A particle in a polyomino of 21 squares

· · A B · · ·
· · C D · · ·
· · E F G H ·
· · I J K L M
N O P Q R S ·
· · · · T U ·

A to U are unit squares. Bound the lowest eigenvalue λ of the continuum −∇² in the lettered region, with ψ = 0 on its walls. Where is the coarse lower bound's slack?

Bounds are rounded outwards (lower ones down, upper ones up). Gaps come from the printed bounds.

Enlarging the region lowers λ, so the enclosing 7×6 box gives λ ≥ π²(1/49 + 1/36) ≥ 0.4755. Rounding it into a disc of the same area 21 also lowers it (Faber–Krahn), so λ ≥ 2.4048²π/21 ≥ 0.8651. Along a wall-to-wall chord of length ℓ, the kinetic energy is at least π²/ℓ² per unit probability. Summed over the axis-parallel chords through a point, 1/ℓ² is 1/36 + 1/25 = 61/900 in P and Q; 1/25 + 1/25 = 2/25 in I and J; 1/36 + 1/16 = 13/144 in R and S; 1/25 + 1/16 = 41/400 in E, F, K and L; 1/16 + 1/16 = 1/8 in G and H; 1/25 + 1/4 = 29/100 in A, B, C and D; and no less in M, N, O, T and U. So λ ≥ 61π²/900 ≥ 0.6689.

The inscribed 4×3 rectangle EFGHIJKLPQRS gives λ ≤ 25π²/144 ≤ 1.714. A better trial state mixes the normalized ground states of three rectangles, each extended by zero: u₁ on EFGHIJKLPQRS (4×3, level 1.714), u₂ on ABCDEFIJPQ (2×5, level 2.863) and u₃ on GHKLRSTU (2×4, level 3.085). Where they overlap, (∫uᵢuⱼ, ∫∇uᵢ·∇uⱼ) is (0.439, 0.445) for u₁u₂; (0.534, 0.660) for u₁u₃. These are rounded to the safe side, and ψ = 10u₁ + 2u₂ + u₃ has ∫ψ² ≥ 133.24 and ∫|∇ψ|² ≤ 216.937, so λ ≤ 1.629.

Hersch's method gives each shared edge its own number p, and adds p∫ψ² over that edge to the energy on one side and −p∫ψ² on the other, which changes nothing in total. Each square then separates into intervals with these Robin coefficients at their ends (∞ at walls), and λ is at least the lowest square's level. The table gives each interval's two coefficients and its ground state, with rounded constants and coordinates measured within the square, and adds up the exact levels, each rounded down.

square | x ends: ground state | y ends: ground state | level ≥
A | (∞, 0.09): sin(1.63x) | (−1.39, ∞): sinh(1.12(1−y)) | 2.644 − 1.266 = 1.378
B | (−0.09, ∞): sin(1.51(1−x)) | (−1.29, ∞): sinh(0.960(1−y)) | 2.284 − 0.923 = 1.361
C | (∞, −0.44): sin(1.23x) | (−0.66, 1.39): sinh(0.389(1−y) + 0.29) | 1.503 − 0.152 = 1.351
D | (0.44, ∞): sin(1.81(1−x)) | (−1.38, 1.29): cosh(1.39(1−y) + 1.7) | 3.273 − 1.922 = 1.351
E | (∞, −0.62): sin(1.03x) | (−0.19, 0.66): cos(0.545y + 0.34) | 1.057 + 0.297 = 1.354
F | (0.62, 0.4): cos(0.964x − 0.57) | (−0.34, 1.38): sin(0.649(1−y) + 0.44) | 0.930 + 0.420 = 1.350
G | (−0.4, 0.65): sinh(0.0961(1−x) + 0.15) | (−0.5, ∞): sin(1.17(1−y)) | −0.010 + 1.358 = 1.348
H | (−0.65, ∞): sin(0.990(1−x)) | (−0.87, ∞): sin(0.616(1−y)) | 0.979 + 0.380 = 1.359
I | (∞, −0.74): sin(0.861x) | (0.48, 0.19): cos(0.786y − 0.55) | 0.740 + 0.617 = 1.357
J | (0.74, −0.02): cos(0.751x − 0.78) | (0.51, 0.34): cos(0.887y − 0.52) | 0.564 + 0.787 = 1.351
K | (0.02, 0.65): cos(0.745x − 0.027) | (0.36, 0.5): cos(0.893y − 0.38) | 0.554 + 0.798 = 1.352
L | (−0.65, 2.93): sin(0.460(1−x) + 0.16) | (0.44, 0.87): cos(1.07y − 0.39) | 0.212 + 1.148 = 1.360
M | (−2.93, ∞): sinh(2.91(1−x)) | (∞, ∞): sin(πy) | −8.485 + 9.869 = 1.384
N | (∞, −2.93): sinh(2.91x) | (∞, ∞): sin(πy) | −8.485 + 9.869 = 1.384
O | (2.93, −2.91): sinh(2.91x + 2.8) | (∞, ∞): sin(πy) | −8.468 + 9.869 = 1.401
P | (2.91, −0.76): sinh(0.190x + 0.065) | (∞, −0.48): sin(1.19y) | −0.036 + 1.407 = 1.371
Q | (0.76, −0.42): sin(0.137x + 0.18) | (∞, −0.51): sin(1.15y) | 0.018 + 1.333 = 1.351
R | (0.42, 0.53): cos(0.937x − 0.42) | (1.63, −0.36): sin(0.689y + 0.40) | 0.877 + 0.475 = 1.352
S | (−0.53, ∞): sin(1.13(1−x)) | (0.92, −0.44): sin(0.255y + 0.27) | 1.284 + 0.064 = 1.348
T | (∞, 0.59): sin(1.88x) | (∞, −1.63): sinh(1.46y) | 3.517 − 2.146 = 1.371
U | (−0.59, ∞): sin(1.06(1−x)) | (∞, −0.92): sin(0.486y) | 1.133 + 0.236 = 1.369

Hence λ ≥ 1.348, set by G and S. Subdividing tightens this. Each row below uses the optimal p on its grid for the lower bound, and Rayleigh–Ritz with piecewise biquadratic functions for the upper one. Graded parts grow as 1:3:5:… from both ends.

parts per side | numbers p | functions | lower | upper | gap/upper | time
1 | 29 | 59 | 1.353 | 1.447 | 6.5% | 20 ms
2 equal | 142 | 285 | 1.388 | 1.437 | 3.4% | 30 ms
4 equal | 620 | 1241 | 1.410 | 1.433 | 1.6% | 80 ms
8 equal | 2584 | 5169 | 1.4215 | 1.4314 | 0.69% | 0.3 s
8 graded | 2584 | 5169 | 1.4253 | 1.4306 | 0.37% | 0.3 s
16 graded | 10544 | 21089 | 1.4289 | 1.4304 | 0.10% | 1.8 s

The certificate's 1.348 closes 85% of the gap between Faber–Krahn's 0.8651 and the upper bound 1.4304.

With undivided squares, the best p makes all 21 levels equal, and their Lagrange multipliers act as probabilities. On the best trial state the 21 inequalities have a total slack of 1.4304 − 1.353 ≈ 0.077. The shares, uncertified, are:

square | multiplier | trial probability | slack
K | 20.3% | 21.2% | 1.1%
J | 19.4% | 20.4% | 1.0%
F | 11.2% | 10.5% | 31.3%
R | 11.1% | 10.4% | 26.5%
G | 6.8% | 6.9% | 4.8%
Q | 6.3% | 6.6% | 4.4%
L | 6.2% | 6.1% | 12.6%
I | 4.4% | 4.8% | 0.4%
S | 3.7% | 3.4% | 1.3%
E | 3.3% | 3.3% | 0.8%
H | 1.5% | 1.6% | 1.1%
P | 1.4% | 1.5% | 4.1%
D | 1.5% | 1.1% | 4.5%
C | 1.0% | 0.8% | 0.3%
T | 0.9% | 0.7% | 3.7%
U | 0.6% | 0.5% | 0.3%
M | 0.2% | 0.1% | 1.3%
O | <0.1% | <0.1% | 0.5%
the other three together | 0.2% | 0.1% | <0.1%